Raising a lower bound for paired electrons, a few operators at a time: one C–Cl σ bond and two lone pairs of dichlorocarbene with its C–Cl3 bond stretched to 3.50 Å

Dichlorocarbene (CCl₂, SMILES Cl[C]Cl, with its heavy atoms numbered from the left), with its C–Cl3 bond stretched from 1.67 to 3.50 Å. We keep 6 electrons in 8 localized RHF/def2-SVP orbitals, and freeze the other 34. Filled in the mean field: 1 = s(C), 2 = p(Cl3), 3 = σ(C–Cl3). Empty: 4 = σ*(C–Cl3), 5 = outer s(C), 6 = outer d(Cl3), 7 = outer d′(Cl3), 8 = outer p(Cl3). Outer orbitals lie beyond the valence shells.

We keep only the states in which every orbital is empty or holds a pair (seniority zero), so that each orbital is a pseudospin. Let b_p remove the pair from orbital p, and n_p = b_p†b_p. Operators on different orbitals commute, b_p b_p = 0 and b_p b_p† = 1 − n_p. Then H = Σ ε_p n_p + Σ_(p<q) [V_pq n_p n_q + K_pq (b_p†b_q + b_q†b_p)], where ε is the energy of a pair, V the repulsion of two pairs and K the exchange integral. It is defined by these rounded values, in millihartree, and any others are zero.
ε1 = −3653, ε2 = −3328, ε3 = −3465, ε4 = −3218, ε5 = −1891, ε6 = −1294, ε7 = −1340, ε8 = −946
V12 = 603, V13 = 933, V14 = 1716, V15 = 1597, V16 = 618, V17 = 676, V18 = 605, V23 = 1512, V24 = 865, V25 = 770, V26 = 1975, V27 = 1913, V28 = 1810, V34 = 915, V35 = 956, V36 = 1638, V37 = 1591, V38 = 1492, V45 = 1344, V46 = 913, V47 = 935, V48 = 860, V56 = 812, V57 = 798, V58 = 765, V67 = 2185, V68 = 1970, V78 = 1920
K13 = 20, K14 = 79, K15 = 75, K17 = 4, K23 = 22, K24 = 7, K25 = 5, K26 = 90, K27 = 100, K28 = 91, K34 = 120, K35 = 18, K36 = 65, K37 = 50, K38 = 10, K45 = 23, K46 = 20, K47 = 18, K48 = 4, K56 = 4, K57 = 27, K58 = 5, K67 = 19, K68 = 28, K78 = 32

E₀ is the lowest energy of this H for 3 pairs. Leaving out states can only raise the energy, so a lower bound for this H is not one for the whole active space. ⟨H⟩ is linear in the moments, the expectation values of normal-ordered products. As H is real, we can take the state to be real, so that a product and its adjoint have the same moment. Minimizing ⟨H⟩ over all values of the moments that meet a chosen set of necessary conditions is a semidefinite program, and gives a lower bound (the moment or sum-of-squares hierarchy, or bootstrap).

The conditions that we impose are:
- Products of occupations have the moments of some probability distribution over determinants with 3 pairs. Any other moment has the box bounds ±0.5.
- The square O†O has ⟨O†O⟩ ≥ 0 for every real combination O of the operators in a chosen basis, so that their moment matrix ⟨A†B⟩ is positive semidefinite. The basis can hold products of b, b† and n on up to two orbitals. The matrix has a block for each change in the number of pairs: b (with nb), b† (with nb†), b†b (with 1, n and nn), bb and b†b†. A moment enters the program when it first appears in H or in a condition, so a larger basis can bring new unknowns. So we test a candidate on the known part of its matrix, leaving out the operators whose products with it are new moments.

This H is small enough to diagonalize, so we do that first. To make a trial state, we take the main kets of the exact lowest state, and optimize and round their amplitudes. This trial state, which we don't normalize, gives an upper bound. Its kets list the orbitals that hold a pair.
ψ = 500|1 2 3⟩ − 137|1 2 4⟩ − 50|2 3 4⟩ − 23|1 3 7⟩ − 20|1 3 6⟩ − 19|1 3 8⟩ − 18|2 3 5⟩ − 12|1 2 6⟩ − 9|1 2 7⟩ + 7|2 4 5⟩ + 6|1 4 6⟩ + 6|1 4 7⟩ + 5|1 4 8⟩ − 4|1 2 5⟩ + 2|3 4 6⟩ + 2|3 4 7⟩ + 2|3 4 8⟩ + |2 4 6⟩ + |2 4 7⟩ + |1 6 7⟩ − |1 2 8⟩
Its energy is U ≈ −7455.927, and its correlation energy, counted from its first ket, is 58. The orbitals hold 1.98, 1.99, 1.86, 0.16, 0.00, 0.00, 0.00 and 0.00 electrons, each rounded separately. By the gap we mean U minus the lower bound, and by a gain or loss a rise or fall of the lower bound. We also use E₀ to judge our progress and decide when to stop.

We start with an empty basis. The bound is then −8334.

At each step we look for single operators or small groups that would rule out the current minimizer, and shortlist them, mainly by cheap estimates that use ψ. We try each candidate by solving again, and keep the one that raises the bound most per operator. Those that we show or work through are picked afterwards: the winner, and a sample that favours large gains and violations. Choices are made before rounding, and ties or very near ties are broken arbitrarily. Gains, losses and computed bounds follow from the rounded gaps, so a very small gain or loss shows as zero. Moments, matrix entries, weights and other diagnostics are each rounded from unrounded values, so they can disagree in the last digits, or show as zero when small. Numbers are computed in floating point unless they are called proved. Proved bounds are rounded outwards, and the windows between them come from the printed numbers, as do percentages. By the minimizer we mean the optimal moments, taken near their analytic centre if they aren't unique.

The dual solution is a certificate: it writes ⟨H⟩ as the bound plus nonnegative terms, such as weighted squares. A term's slack is its value in ψ, so the slacks add up to the gap and show where the bound, or ψ, falls short. In a tight certificate, an operator's square can therefore have a large weight only if the operator nearly annihilates ψ. A certificate's split into squares isn't unique, so squares that we quote in different places can come from different splits. In tables, O combines the new operators, and perhaps some already in the basis, so that its square has a negative average at the minimizer.

Step 1. The gap is 878. We try 14 candidates, and show 6.
Terms with most slack, taking at most one from each block: 200(0.5 + ⟨b2†b7⟩) has 91; 182(0.5 + ⟨b2†b8⟩) has 84; 180(0.5 + ⟨b2†b6⟩) has 83.
The off-diagonal moments that lower the minimizer's energy most, relative to ψ, are ⟨b2†b7⟩ = −0.5 (−0.05 in ψ; coefficient 200 in ⟨H⟩, counting every term with this moment), ⟨b2†b8⟩ = −0.5 (−0.04 in ψ; coefficient 182 in ⟨H⟩) and ⟨b2†b6⟩ = −0.5 (−0.04 in ψ; coefficient 180 in ⟨H⟩).
add | O | ⟨O†O⟩ | in ψ | gain
n3, b3†b4 | b3†b4 + 0.4 n3 | −0.24 | 0.016 | 85
b2, b6, b7 | b6 + b7 + 0.6 b2 | −1.8 | 0.26 | 201
b2, b6, b8 | b6 + b8 + 0.6 b2 | −1.8 | 0.27 | 202
b2, b7, b8 | b7 + b8 + 0.6 b2 | −1.8 | 0.27 | 215
b5, b6, b7 | b5 + b6 + b7 | −3.0 | 0.01 | 50
b5, b6, b8 | b5 + b6 + b8 | −3.0 | 0.01 | 37
We keep b2, b7 and b8. To see why b7 and b2 go together, note that b7|1 3 7⟩ = b2|1 2 3⟩. These kets have amplitudes −23 and 500 in ψ, so they cancel in b7 + 0.046 b2. Its square averages to 0.00031 in ψ, against 0.0024 for b7 alone. The new certificate has b2 in the square of b7 + 0.91 b8 + 0.08 b2, with weight 1245, and its cross terms with b2 supply all of the coefficient 200 of ⟨b2†b7⟩ in ⟨H⟩.

Step 2. The gap is 663. We try 14 candidates, and show 9.
The minimizer has ⟨b6†b8⟩ = −0.5 (0.00 in ψ; coefficient 56 in ⟨H⟩), ⟨n6⟩ = 0 and ⟨n8⟩ = 0.00. For O = b6 + b8,
⟨O†O⟩ = ⟨n6⟩ + ⟨n8⟩ + 2⟨b6†b8⟩ = 0.00 + 0.00 − 1.00 = −1.00, against 0.01 in ψ.
Adding b6 would constrain ⟨b2†b6⟩, ⟨b6†b8⟩ and ⟨b6†b7⟩, whose box-bound terms have slack 83 + 28 + 19 = 130. It gains 133.
Other candidates:
add | O | ⟨O†O⟩ | in ψ | gain
b3, b4, b5 | b4 + b5 + b8 + 0.6 b3 | −4.4 | 0.11 | 256
b3, b4, b6 | b4 + b6 + b8 + 0.6 b3 | −4.4 | 0.10 | 397
b3, b6 | b6 + b8 + 0.6 b3 | −1.8 | 0.31 | 261
b4 | b4 + b8 | −1.0 | 0.08 | 29
b4, b5, b6 | b4 + b5 + b6 + b8 | −6.0 | 0.11 | 246
b5 | b5 + b8 | −1.0 | <0.01 | 37
b1†, b3†, b4† | b1† + b3† + 0.6 b4† | −1.8 | 0.05 | 176
n3b4†, n4b3† | n4b3† + 0.4 n3b4† | −0.24 | 0.015 | 85
We keep b6. Note that b6|1 3 6⟩ = b2|1 2 3⟩. These kets have amplitudes −20 and 500 in ψ, so they cancel in b6 + 0.04 b2. Its square averages to 0.00054 in ψ, against 0.0021 for b6 alone. The new certificate has b6 in the square of b6 + 0.04 b2 + …, with weight 2187, and its cross terms with b6 supply all of the coefficient 180 of ⟨b2†b6⟩ in ⟨H⟩.

Step 3. The gap is 530. We try 12 candidates, and show 7.
Off the diagonal, the energy is lowered most by ⟨b1†b5⟩ = −0.5 (−0.04 in ψ; coefficient 150 in ⟨H⟩), ⟨b1†b4⟩ = −0.5 (−0.09 in ψ; coefficient 158 in ⟨H⟩), ⟨b3†b6⟩ = −0.5 (−0.02 in ψ; coefficient 130 in ⟨H⟩) and ⟨b3†b4⟩ = −0.5 (−0.25 in ψ; coefficient 240 in ⟨H⟩).
The minimizer has ⟨b3†b4⟩ = −0.5 (−0.25 in ψ; coefficient 240 in ⟨H⟩), ⟨n4⟩ = 0 (0.08 in ψ), ⟨n3⟩ = 1 and ⟨n3n4⟩ = 0. For O = b3†b4 + 0.4 n3,
⟨O†O⟩ = [⟨n4⟩ − ⟨n3n4⟩] + 0.16⟨n3⟩ + 0.8⟨b3†b4⟩ = 0.00 + 0.16 − 0.40 = −0.24, against 0.016 in ψ.
Adding n3 and b3†b4 would constrain ⟨b3†b4⟩, whose box-bound term has slack 59. They gain 86.
Other candidates:
add | O | ⟨O†O⟩ | in ψ | gain
b3 | b6 + b8 + 0.7 b3 | −0.90 | 0.43 | 128
b4 | b4 + b8 | −1.0 | 0.08 | 49
b4, b5 | b4 + b5 + b8 | −3.0 | 0.09 | 113
b5 | b5 + b8 | −1.0 | <0.01 | 41
b1†, b3†, b4† | b1† + b3† + 0.6 b4† | −1.8 | 0.05 | 176
b3†, b4† | b3† + 0.4 b4† | −0.24 | 0.016 | 84
We keep b3.

Step 4. The gap is 402. We try 13 candidates, and show 9.
Terms with most slack: 150(0.5 + ⟨b1†b5⟩) has 70; 158(0.5 + ⟨b1†b4⟩) has 64.
The minimizer has ⟨b5†b8⟩ = −0.5 (0.00 in ψ; coefficient 10 in ⟨H⟩), ⟨n5⟩ = 0 and ⟨n8⟩ = 0.00. For O = b5 + b8,
⟨O†O⟩ = ⟨n5⟩ + ⟨n8⟩ + 2⟨b5†b8⟩ = 0.00 + 0.00 − 1.00 = −1.00, against less than 0.01 in ψ.
Adding b5 would constrain ⟨b5†b7⟩, ⟨b3†b5⟩, ⟨b2†b5⟩, ⟨b5†b8⟩ and ⟨b5†b6⟩, whose box-bound terms have slack 27 + 18 + 5 + 5 + 4 = 59. It gains 58.
Other candidates:
add | O | ⟨O†O⟩ | in ψ | gain
n3, b3†b4 | b3†b4 + 0.4 n3 | −0.24 | 0.016 | 85
b1 | b7 + 0.4 b1 | −0.24 | 0.16 | 3
b4 | b4 + b8 | −1.0 | 0.08 | 136
b4, b5 | b4 + b5 + b8 | −3.0 | 0.09 | 218
n2b3 | b3 − 0.9 n2b3 + 0.4 b2 | −0.23 | 0.17 | 14
n3b2 | b2 − 0.9 n3b2 + 0.4 b3 | −0.23 | 0.23 | 14
b1†, b3†, b4† | b1† + b3† + 0.6 b4† | −1.8 | 0.05 | 176
b4†, n4b3† | n4b3† + 0.4 b4† | −0.24 | 0.015 | 85
We keep b4. Note that b4|1 2 4⟩ = b3|1 2 3⟩. These kets have amplitudes −137 and 500 in ψ, so they cancel in b4 + 0.27 b3. Its square averages to 0.010 in ψ, against 0.078 for b4 alone. The new certificate has b4 in the square of b4 + 0.29 b3 + 0.05 b6 + 0.04 b7 + …, with weight 420, and its cross terms with b4 supply all of the coefficient 240 of ⟨b3†b4⟩ in ⟨H⟩.

Step 5. The gap is 265.9. We try 15 candidates, and show 9.
Terms with most slack: 150(0.5 + ⟨b1†b5⟩) has 70; 158(0.5 + ⟨b1†b4⟩) has 64; 54(0.5 + ⟨b5†b7⟩) has 27.
(a) The minimizer has ⟨b1†b7⟩ = −0.5 (0.00 in ψ; coefficient 8 in ⟨H⟩), ⟨b1†b4⟩ = −0.5 (−0.09 in ψ; coefficient 158 in ⟨H⟩), ⟨n1⟩ = 1, ⟨n4⟩ = 0.07, ⟨n7⟩ = 0.00 and ⟨b4†b7⟩ = 0.00. For O = b7 + 0.8 b4 + 0.7 b1,
⟨O†O⟩ = ⟨n7⟩ + 0.64⟨n4⟩ + 0.49⟨n1⟩ + 1.6⟨b4†b7⟩ + 1.4⟨b1†b7⟩ + 1.12⟨b1†b4⟩ = 0.00 + 0.04 + 0.49 + 0.00 − 0.70 − 0.56 = −0.73, against 0.44 in ψ.
Adding b1 would bring in the new moments ⟨b1†b2⟩, ⟨b1†b6⟩ and ⟨b1†b8⟩, and constrain ⟨b1†b4⟩, ⟨b1†b3⟩ and ⟨b1†b7⟩, whose box-bound terms have slack 64 + 21 + 4 = 89. It gains 84.7.
(b) The minimizer has ⟨n1n4⟩ = 0.07. For O = n4b1† + 0.4 b4†,
⟨O†O⟩ = [⟨n4⟩ − ⟨n1n4⟩] + 0.16[1 − ⟨n4⟩] + 0.8⟨b1†b4⟩ = 0.00 + 0.15 − 0.40 = −0.25, against 0.083 in ψ.
Adding b4† and n4b1† would constrain ⟨b1†b4⟩, whose box-bound term has slack 64. They gain 56.8.
(c) The minimizer has ⟨b1†b3⟩ = −0.5 (0.03 in ψ; coefficient 40 in ⟨H⟩), ⟨b1†b5⟩ = −0.5 (−0.04 in ψ; coefficient 150 in ⟨H⟩), ⟨b3†b5⟩ = −0.5 (−0.01 in ψ; coefficient 36 in ⟨H⟩), ⟨n3⟩ = 0.93 and ⟨n5⟩ = 0. For O = b1† + 0.9 b3† + 0.6 b5†,
⟨O†O⟩ = [1 − ⟨n1⟩] + 0.81[1 − ⟨n3⟩] + 0.36[1 − ⟨n5⟩] + 1.8⟨b1†b3⟩ + 1.2⟨b1†b5⟩ + 1.08⟨b3†b5⟩ = 0.00 + 0.06 + 0.36 − 0.90 − 0.60 − 0.54 = −1.62, against 0.42 in ψ.
Adding b1†, b3† and b5† would constrain ⟨b1†b5⟩, ⟨b1†b3⟩ and ⟨b3†b5⟩, whose box-bound terms have slack 70 + 21 + 18 = 109. They gain 87.2.
Gains from other candidates: the constant, b1†b3 and b5†b1 → 18.8; b8†b5 and n8 → 5.0; b5 → 81.9; n2b3 → 12.9; n3b2 → 7.0; n5b8† and n8b5† → 5.0.
We keep b1.

Step 6. The gap is 181.2. We try 21 candidates, and show 7.
Terms with most slack: 150(0.5 + ⟨b1†b5⟩) has 70; 54(0.5 + ⟨b5†b7⟩) has 27; 46(0.5 + ⟨b4†b5⟩) has 23.
Off the diagonal, the energy is lowered most by ⟨b1†b5⟩ = −0.5 (−0.04 in ψ; coefficient 150 in ⟨H⟩), ⟨b1†b4⟩ = −0.33 (−0.09 in ψ; coefficient 158 in ⟨H⟩) and ⟨b5†b7⟩ = −0.5 (0.00 in ψ; coefficient 54 in ⟨H⟩).
The minimizer has ⟨b2†b3⟩ = −0.5 (0.00 in ψ; coefficient 44 in ⟨H⟩), ⟨b1†b3⟩ = 0.5 (0.03 in ψ; coefficient 40 in ⟨H⟩), ⟨b1†b2⟩ = 0.41 (0.00 in ψ; coefficient 0 in ⟨H⟩), ⟨n1⟩ = 1, ⟨n2⟩ = 1.00 and ⟨n3⟩ = 0.85. For O = b1† − b2† − b3†,
⟨O†O⟩ = [1 − ⟨n1⟩] + [1 − ⟨n2⟩] + [1 − ⟨n3⟩] − 2⟨b1†b2⟩ − 2⟨b1†b3⟩ + 2⟨b2†b3⟩ = 0.00 + 0.00 + 0.15 − 0.82 − 1.00 − 1.00 = −2.67, against 0.04 in ψ.
Adding b1†, b2† and b3† would constrain ⟨b2†b3⟩ and ⟨b1†b3⟩, whose box-bound terms have slack 14 + 1 = 15. They gain 17.8.
Other candidates:
add | O | ⟨O†O⟩ | in ψ | gain
n1, b1†b5 | b1†b5 + 0.4 n1 | −0.24 | 0.13 | 71.4
b5 | b5 + b6 | −1.0 | <0.01 | 153.0
n1b3 | b3 − 0.9 n1b3 − 0.4 b1 | −0.23 | 0.16 | 2.2
n2b1 | b1 − 0.9 n2b1 − 0.4 b2 | −0.15 | 0.17 | 0.8
n2b3 | b3 − 0.9 n2b3 + 0.4 b2 | −0.23 | 0.17 | 12.9
n1b5†, n5b1† | n5b1† + 0.4 n1b5† | −0.24 | 0.13 | 71.4
We keep b5. Note that b5|2 3 5⟩ = b1|1 2 3⟩. These kets have amplitudes −18 and 500 in ψ, so they cancel in b5 + 0.036 b1. Its square averages to 0.000082 in ψ, against 0.0014 for b5 alone. The new certificate has b5 in the square of b5 + 0.05 b1 + …, with weight 1529, and its cross terms with b5 supply all of the coefficient 150 of ⟨b1†b5⟩ in ⟨H⟩.

Step 7. The gap is 28.20. We try 24 candidates, and show 10.
Terms with most slack: 27(0.5 + ⟨b2†b3⟩) has 14; the square of b4 + 0.33 b5 + 0.24 b1 + 0.24 b3 + … with weight 276 has 7.
(a) The minimizer has ⟨b2†b3⟩ = −0.5 (0.00 in ψ; coefficient 44 in ⟨H⟩), ⟨n2⟩ = 1.00, ⟨n3⟩ = 0.85 and ⟨n2n3⟩ = 0.84. For O = b3 − 0.9 n2b3 + 0.4 b2,
⟨O†O⟩ = ⟨n3⟩ + 0.81⟨n2n3⟩ + 0.16⟨n2⟩ − 1.8⟨n2n3⟩ + 0.8⟨b2†b3⟩ = 0.85 + 0.68 + 0.16 − 1.51 − 0.40 = −0.22, against 0.17 in ψ.
Adding n2b3 would bring in 6 new moments. It gains 12.91.
(b) For O = n3b2† + 0.9 n2b3†,
⟨O†O⟩ = [⟨n3⟩ − ⟨n2n3⟩] + 0.81[⟨n2⟩ − ⟨n2n3⟩] + 1.8⟨b2†b3⟩ = 0.01 + 0.13 − 0.90 = −0.76, against 0.064 in ψ.
Adding n2b3† and n3b2† would constrain ⟨b2†b3⟩, whose box-bound term has slack 13.6. They gain 14.21.
Gains from other candidates: n2 and b2†b3 → 12.66; n2, b2†b3 and n2n3 → 14.21; n1b2 → 1.04; n3b1 → 1.07; n3b2 → 4.32; b1†, b2† and b3† → 18.33; b2† and b3† → 13.90; b2† and n2b3† → 13.92.
We keep n2b3. Note that n2b3|1 2 3⟩ = b3|1 2 3⟩. So this ket of ψ is annihilated by n2b3 − b3. Its square averages to 0.0048 in ψ, against 0.93 for n2b3 alone. The new certificate has n2b3 in the square of b3 − 0.99 n2b3 + 0.1 b2 + …, with weight 143.

If a square averages to −v at the minimizer, forcing it up to zero should raise the bound by about kv²/2, where k is its stiffness. A new operator often gains more than that, since it allows other squares too. One extra solve gives the stiffness of every square: 1/k = gᵀ(∇²Φ)⁻¹g, where g is the gradient of that average with respect to the independent moments, and Φ = −μ Σ log det is the interior-point solver's barrier, summed over the blocks and scalar inequalities, at the central path's point with μ = gap/200. These estimates can be a poor guide, so we leave them out at steps where box bounds account for much of the gap, and out of a step's table, or its set of worked examples, if that has an estimate far above the gap.

Step 8. The gap is 15.29. We try 29 candidates, and show 10.
The minimizer has ⟨n2b1†b3⟩ = 0.5 (0.03 in ψ; coefficient 0 in ⟨H⟩), ⟨n2⟩ = 0.99, ⟨n1n2⟩ = 0.99 and ⟨n2n3⟩ = 0.84. For O = b1†b2 − 0.9 b3†b2,
⟨O†O⟩ = [⟨n2⟩ − ⟨n1n2⟩] + 0.81[⟨n2⟩ − ⟨n2n3⟩] − 1.8⟨n2b1†b3⟩ = 0.00 + 0.12 − 0.90 = −0.78, against 0.021 in ψ.
Adding b1†b2 and b3†b2 would give the enlarged matrix the lowest eigenvalue −0.43, whose eigenvector's square has stiffness 280, which suggests a gain of 26, except that a gain can't exceed the gap. They gain 2.94.
Other candidates:
add | lowest eigenvector of the enlarged matrix | eigenvalue −v | eigenvector's square in ψ | k | kv²/2 | gain
b1†b3, n2, n2n3 | 0.8 b1†b3 − 0.5 n2 + 0.4 n2n3 | −0.34 | 0.026 | 420 | 24 | 2.86
n1b3 | 0.7 n1b3 − 0.5 n2b3 − 0.4 b3 + 0.4 b1 | −0.15 | 0.13 | 700 | 7.9 | 2.57
n1b4 | 0.8 b4 − 0.6 n1b4 + 0.2 b1 | −0.055 | 0.031 | 5000 | 7.6 | 5.43
n2b1 | 0.7 b1 − 0.6 n2b1 − 0.3 b2 − 0.04 b3 + … | −0.12 | 0.12 | 290 | 2.1 | 0.88
n3b2 | 0.6 b3 − 0.6 n2b3 + 0.3 b2 − 0.3 n3b2 | −0.019 | 0.010 | 5200 | 0.94 | 1.30
b2†, n2b1†, n2b3† | 0.7 n2b1† − 0.5 b2† − 0.5 n2b3† | −0.72 | 0.006 | 89 | 23 | 5.17
n1b2†, n2b1† | 0.7 n2b1† − 0.7 n1b2† | −0.50 | 0.008 | 62 | 7.8 | 1.04
n2b1†, n2b3† | 0.8 n2b1† − 0.7 n2b3† | −0.43 | 0.011 | 280 | 26 | 2.94
n3b1†, n2b3† | 0.8 n3b1† − 0.7 n2b3† | −0.43 | 0.011 | 280 | 26 | 2.86
We keep n1b4.

Step 9. The gap is 9.86. We try 31 candidates, and show 8.
add | eigenvector | −v | in ψ | k | kv²/2 | gain
1, n1, b2†b1 | 0.7 b2†b1 + 0.4 n1 − 0.6 | −0.38 | 0.029 | 170 | 12 | 1.19
n1b2 | 0.7 b2 − 0.6 n1b2 − 0.4 b1 − 0.2 n2b3 + … | −0.14 | 0.14 | 460 | 4.5 | 1.20
n1b3 | 0.7 n1b3 − 0.5 b3 − 0.4 n2b3 − 0.3 b1 + … | −0.094 | 0.10 | 170 | 0.75 | 1.46
n2b1 | 0.7 b1 − 0.6 n2b1 − 0.3 b2 − 0.04 n1b4 + … | −0.12 | 0.11 | 530 | 3.8 | 1.01
n3b1 | 0.6 b1 − 0.5 n3b1 + 0.5 n1b4 + 0.3 b3 + … | −0.085 | 0.075 | 310 | 1.1 | 2.29
n3b2 | 0.6 b3 − 0.6 n2b3 + 0.4 b2 − 0.4 n3b2 | −0.032 | 0.016 | 3900 | 2.0 | 1.99
b2†, n2b1† | 0.7 n2b1† − 0.7 b2† | −0.50 | 0.008 | 110 | 14 | 1.20
n1b2†, n2b1† | 0.7 n2b1† − 0.7 n1b2† | −0.50 | 0.008 | 110 | 14 | 1.20
We keep n3b1.

Steps 10 to 14, showing only what we keep:
step | gap | add | O | ⟨O†O⟩ | in ψ | gain
10 | 7.57 | n3b2 | b1 − b2 − 0.9 n3b1 + 0.9 n3b2 | −0.36 | 0.16 | 1.99
11 | 5.58 | n2b1 | b1 − 0.9 n2b1 − 0.4 b2 | −0.23 | 0.17 | 0.86
12 | 4.72 | b1†b4†, b1†b5† | b1†b4† − 0.5 b1†b5† | −0.0038 | 0.00019 | 1.28
13 | 3.44 | b1†b2, b3†b2, b4†b2 | b1†b2 + b3†b2 + 0.4 b4†b2 | −0.13 | 0.003 | 1.10
14 | 2.339 | n4b1 | b4 + 0.9 b1 − 0.9 n1b4 − 0.8 n3b1 − 0.8 n4b1 | −0.015 | 0.0020 | 0.865

With 19 operators added, the bound is −7457.401 and the gap is 1.474. We stop here to keep the program small.

Gains from completing one block: b†b → 1.409; b → 1.074; b† → 1.393; bb → 0.550; b†b† → 0.422.
Putting every allowed operator into the basis would leave a gap of 0.065.

To see which of the first 13 choices still matter, we take each out of the final basis in turn:
operators | gain when added | loss if removed now
b2, b7, b8 | 215 | 499
b6 | 133 | 220.8
b3 | 128 | 269.1
b4 | 136 | 207.6
b1 | 84.7 | 167.8
b5 | 153.0 | 154.0
n2b3 | 12.91 | 9.45
n1b4 | 5.43 | 2.07
n3b1 | 2.29 | 0.657
n3b2 | 1.99 | 1.82
n2b1 | 0.86 | 2.77
b1†b4†, b1†b5† | 1.28 | 1.273
b1†b2, b3†b2, b4†b2 | 1.10 | 1.97

For a proof in whole numbers, we take the conditions that we chose, and leave out operators or split blocks wherever that loses little. We then search for whole numbers near their sum-of-squares certificate for 20⟨H⟩, by lattice reduction and simulated annealing, having found nothing good enough for 10⟨H⟩. Each Gram matrix Z below is given by its lower triangle. It is positive semidefinite, since in Gaussian elimination every pivot is positive, and so Σ Z_AB ⟨A†B⟩ ≥ 0.

b3†b2: 618
b1†b2: 527 467
b4†b2: 226 195 83
Pivots: 618, 18, 0.06

b8: 45623
b6: 560 41870
b7: 640 380 41169
b5: 100 80 540 26573
b4: 80 400 360 5036 11666
n1b4: 0 0 0 −4576 −4076 4250
b3: 200 1300 1000 360 2400 0 2043
b1: 0 0 80 1500 1580 −1681 400 1661
n4b1: 0 0 0 0 −1635 1653 0 −1151 1302
n2b3: 0 0 0 0 −226 0 −1316 −409 0 1253
n3b1: 0 0 0 0 0 1317 372 −1060 1123 −11 1208
n2b1: 0 0 0 0 −195 −231 −515 −385 −144 397 −152 523
b2: 1820 1800 2000 100 140 0 440 0 0 −301 18 0 341
n3b2: 0 0 0 0 0 0 −317 −18 0 317 0 17 −98 99
Pivots: 45623, 41863, 41157, 26566, 10706, 2500, 1247, 856, 250, 0.02, 1.3, 0.05, 0.20, 0.02

b1†b4†: 12165
b1†b5†: −4576 1725
Pivots: 12165, 3.7

Subtract the averages of all these from 20⟨H⟩. For example, these coefficients of 20⟨H⟩ split as follows:
⟨b1†b4⟩: 3160 = 3160 (b)
⟨b1†b5⟩: 3000 = 3000 (b)
⟨b2†b6⟩: 3600 = 3600 (b)
⟨b2†b7⟩: 4000 = 4000 (b)
⟨b2†b8⟩: 3640 = 3640 (b)
⟨b3†b4⟩: 4800 = 4800 (b)
The part of the remainder that has only occupations is −13890 − 60831⟨n1⟩ − 68069⟨n2⟩ − 71343⟨n3⟩ − 63861⟨n4⟩ − 62668⟨n5⟩ − 67750⟨n6⟩ − 67969⟨n7⟩ − 64543⟨n8⟩ + 12774⟨n1n2⟩ + 19572⟨n1n3⟩ + 27057⟨n1n4⟩ + 30215⟨n1n5⟩ + 12360⟨n1n6⟩ + 13520⟨n1n7⟩ + 12100⟨n1n8⟩ + 32334⟨n2n3⟩ + 17383⟨n2n4⟩ + 15400⟨n2n5⟩ + 39500⟨n2n6⟩ + 38260⟨n2n7⟩ + 36200⟨n2n8⟩ + 18300⟨n3n4⟩ + 19120⟨n3n5⟩ + 32760⟨n3n6⟩ + 31820⟨n3n7⟩ + 29840⟨n3n8⟩ + 26880⟨n4n5⟩ + 18260⟨n4n6⟩ + 18700⟨n4n7⟩ + 17200⟨n4n8⟩ + 16240⟨n5n6⟩ + 15960⟨n5n7⟩ + 15300⟨n5n8⟩ + 43700⟨n6n7⟩ + 39400⟨n6n8⟩ + 38400⟨n7n8⟩ + 304⟨n1n2n3⟩ + 288⟨n1n2n4⟩ − 2246⟨n1n3n4⟩.
Its lowest values on determinants are −149149 on n1n2n3, −149149 on n1n2n4, −149146 on n2n3n4, −149122 on n1n3n6, −149121 on n1n3n7 and −149116 on n2n3n5.
Every other moment cancels.
So E₀ ≥ −149149/20. The computed bound was −7457.401, so this shorter proof gives up 0.049.

With the trial state, we have proved −7457.450 ≤ E₀ ≤ −7455.926, a window of 1.524, or 2.6% of ψ's correlation energy. Our earlier diagonalization gave E₀ ≈ −7455.992, so the lower bound is off by 1.458 and the upper by 0.066.